Lower bounds from spin-reflection positivity for a C₁₁H₁₁ non-Kekulé triradical with one square in the extended Hubbard model

The molecule is C₁₁H₁₁, with the SMILES [CH2]C(=C)C=CC1=C([CH2])C=C1[CH2]. Its 11 carbons, numbered in that order, have one π orbital each, and the 11 bonds are 1–2–3, 4–5–6–7–8, 9–10–11, 2–4, 6–10 and 7–9. The Hamiltonian is H = −t Σ hᵢⱼ + U Σ nᵢ↑nᵢ↓ + V Σ (nᵢ − 1)(nⱼ − 1), where hᵢⱼ = Σσ (c†ᵢσ cⱼσ + h.c.) hops along a bond. Here t = 1, U = 6 and V = 1 on the bonds, so energies are in units of t.

E(M) is the lowest energy of this finite lattice model with 11 π electrons and Sᶻ = M, that is, with total spin at least M. We certify these energies and the spin gap.

Bounds are rounded outwards (lower ones down, upper ones up), unless marked ≈. Differences and percentages come from the printed numbers, and errors marked < are rounded up.

Atoms 1, 3, 4, 6, 8, 9 and 11 form one sublattice, against four in the other, and we start from half the difference, M = 3/2. Exchange particles and holes for the down spins, with a sign on one sublattice. A state becomes a 330×330 matrix W, indexed by the occupations a of seven up electrons and b of seven down holes. H acts as L(W) = TW + WT + D∘W, where T is the spinless hopping, ∘ multiplies entries, and D(a, b) = ½Σᵢⱼ Vᵢⱼ(aᵢ − bᵢ)(aⱼ − bⱼ) with Vᵢᵢ = 6. Moving one electron from atom 1 to 2 costs D = 6 − 1 = 5. The matrix V has no eigenvalue below 3.62, so the cross term −a·Vb is minus a Gram matrix.

Replacing a Hermitian W by |W| can't raise that term and changes no other, so some lowest state has W₀ ⪰ 0 (Lieb). If W ≻ 0 and L(W) ⪰ eW, then E(3/2) tr(W₀W) = tr(W₀L(W)) ≥ e tr(W₀W). This matrix form of Barta's bound needs only 330×330 factorizations for 108,900 amplitudes. The Hückel levels are ±2.370, ±1.839, ±1 (twice) and 0 (three times). W = 1 has L(W) = 2T, so the lowest seven give e ≈ 2×(−6.209) = −12.418. The best determinant found gives −4.07476 and a converged Lanczos vector −4.91053. Errors below are measured from the latter, as shares of the correlation energy between the two, 0.83577.

The matrix exp(−βT) is a projected spin-density-wave state, and multiplying its entries by exp(−gD), a Jastrow factor, keeps it positive. With tr W² = 1 and δ = 10⁻⁷ added to the diagonal, the largest e and the Rayleigh quotient bracket E(3/2) (a dash is below −100):

β | g = 0 | g = 0.05 | g = 0.1 | g = 0.2 | g = 0.3
0.2 | [−7.8, −3.2] | [−8.6, −2.7] | [−9.3, −2.2] | [−10.4, −1.4] | [−11.1, −0.9]
0.4 | [−12.5, −4.05] | [−6.3, −3.96] | [−7.1, −3.5] | [−8.8, −2.6] | [−10.0, −1.7]
0.5 | [−26, −3.95] | [−7.8, −4.16] | [−6.3, −3.97] | [−8.1, −3.0] | [−9.6, −2.0]
1 | [–, −2.3] | [−32, −3.6] | [−10.8, −4.36] | [−6.5, −4.20] | [−8.1, −3.1]
2 | [–, −0.5] | [−54, −2.4] | [−20, −3.7] | [−8.9, −4.58] | [−8.1, −3.8]
5 | [–, 0.2] | [−66, −1.8] | [−31, −3.3] | [−25, −4.48] | [−28, −3.92]

The best lower bound here, at β = 0.4 and g = 0.05, errs by 166%, and the best upper bound, at β = 2 and g = 0.2, by 40%. Lanczos vectors grown from W = 1 needn't be positive, so δ is tuned for their lower bounds.

steps | least eigenvalue of W | δ | E(3/2) ≥ | error | E(3/2) ≤ | error
4 | −0.01 | 0.03 | −6.53 | 194% | −4.084 | 99%
8 | −0.02 | 0.1 | −7.37 | 294% | −4.647 | 32%
12 | −0.02 | 0.1 | −9.56 | 556% | −4.867 | 5.2%
16 | −0.008 | 0.1 | −10.11 | 622% | −4.9064 | 0.49%
24 | −2×10⁻⁴ | 0.003 | −8.80 | 465% | −4.91050 | 0.0036%
32 | −10⁻⁵ | 10⁻⁴ | −5.76 | 102% | −4.91053 | <0.002%

After 103 Lanczos steps, W's eigenvalues begin 0.739, 0.247, 0.234, 0.223 and 0.199. With δ = 10⁻⁹ it proves −4.91055 ≤ E(3/2) ≤ −4.91053, in 1.5 s. Other sectors go the same way.

M | size of W | free electrons | E(M) ≥ | E(M) ≤ | E(M) − E(M − 1)
1/2 | 462 | −12.418 | −4.9106 | −4.9105 | –
3/2 | 330 | −12.418 | −4.9106 | −4.9105 | [−0.0001, 0.0001]
5/2 | 165 | −10.418 | −4.1747 | −4.1746 | [0.7358, 0.7360]
7/2 | 55 | −8.418 | −3.2636 | −3.2635 | [0.9110, 0.9112]
9/2 | 11 | −4.740 | −1.8277 | −1.8276 | [1.4358, 1.4360]
11/2 | 1 | 0.000 | 0.0000 | 0.0000 | [1.8276, 1.8277]

So E(3/2) belongs to a quartet, no state lies more than 0.0001 below it, and the lowest state of higher spin is 0.7358 to 0.7360 above it, against 2.000 for free electrons.